Temple and Schur bounds for Mn₄ as a square

All 4 sites are Mn³⁺ (s = 2). H = Σ J Sᵢ·Sⱼ over 4 bonds (model values, cm⁻¹):
J = 22 on 1–2
J = 20 on 2–3, 3–4
J = 18 on 1–4
Bound E(S), the lowest energy of total spin S, and find the ground state's spin.

Bounds are rounded outwards (lower ones down, upper ones up), and the squared elements w and the terms of Schur's sum are rounded up. Errors and differences come from the printed numbers.

With S(…) summing spins, H is H₀ = 20 S(1,3)·S(2,4) plus V = 2 S₁·S₂ − 2 S₁·S₄. If S(1,3) and S(2,4) have spins a and b, H₀ has Kambe's levels ε = −10 a(a+1) − 10 b(b+1) + 10 S(S+1). Piece by piece,
  2 S₁·S₂ ≥ −2×2×(2 + 1) = −12
  −2 S₁·S₄ ≥ −2×2×2 = −8
So V ≥ −12 − 8 = −20.

By Weyl, a sector's nth level is at least its nth ε − 20; ρ is this bound for n = 2. Its first Kambe state has ⟨H⟩ = η ≥ E, where each bond of V adds J × projection factors × the dot product of the groups it joins. V's squared elements w to other states follow from 6j symbols, and only nonzero ones are listed. Temple gives E ≥ η − Σw/(ρ − η) if η < ρ. The Schur complement gives E ≥ L if L < ρ and Σ w/(ε − 20 − L) ≤ η − L.

S = 0, 5 multiplets: (a, b) = (4, 4) at ε = −400, (3, 3) at −240, (2, 2) at −120, (1, 1) at −40, …
  η = −400 + 2×(1/2)×(1/2)×(−20) − 2×(1/2)×(1/2)×(−20) = −400, and ρ = −260.
  To (3, 3) at −240: w = (2 + 2)²×9/7 < 20.5715
  Temple: E ≥ −400 − 20.5715/140 ≥ −400.147.
  Schur: L = −400.147 works, as 20.5715/140.147 ≤ 0.146786 ≤ 0.147.

S = 1, 12 multiplets: (a, b) = (4, 4) at ε = −380, (3, 4) at −300, (4, 3) at −300, (3, 3) at −220, …
  η = −380 + 2×(1/2)×(1/2)×(−19) − 2×(1/2)×(1/2)×(−19) = −380, and ρ = −320.
  To (4, 3) at −300: w = (2 + 2)²×5/16 = 5
  To (3, 3) at −220: w = (2 + 2)²×135/112 < 19.29
  Temple: E ≥ −380 − 24.29/60 ≥ −380.405.
  Schur: L = −380.221 works, as 5/60.221 + 19.29/140.221 ≤ 0.0831 + 0.1376 = 0.2207 ≤ 0.221.

Diagonalization certifies −400.128658 ≤ E(0) ≤ −400.128657. Errors from that upper end, relative to η − E ≈ −400 + 400.128657 = 0.128657, with Schur and Ritz keeping the lowest Kambe states exactly:
  Weyl: ≥ −420 (15445%)
  Temple: ≥ −400.147 (14%)
  1 state: ≥ −400.147 (14%), ≤ −400 (100%)
  2 states: ≥ −400.128672 (0.012%), ≤ −400.12846 (0.15%)
With the true second level, about −240.420, in place of ρ, Temple's formula would give −400 − 20.5715/159.58 ≈ −400.12891, an error of 0.20%.

For other spins Weyl gives E(2) ≥ −360 from (4, 4), E(3) ≥ −300 from (4, 4), E(4) ≥ −220 from (4, 4), and no less for the rest. So S = 0 is lowest, by between −380.221 + 400.128657 = 19.907657 and −380 + 400.128658 = 20.128658 cm⁻¹.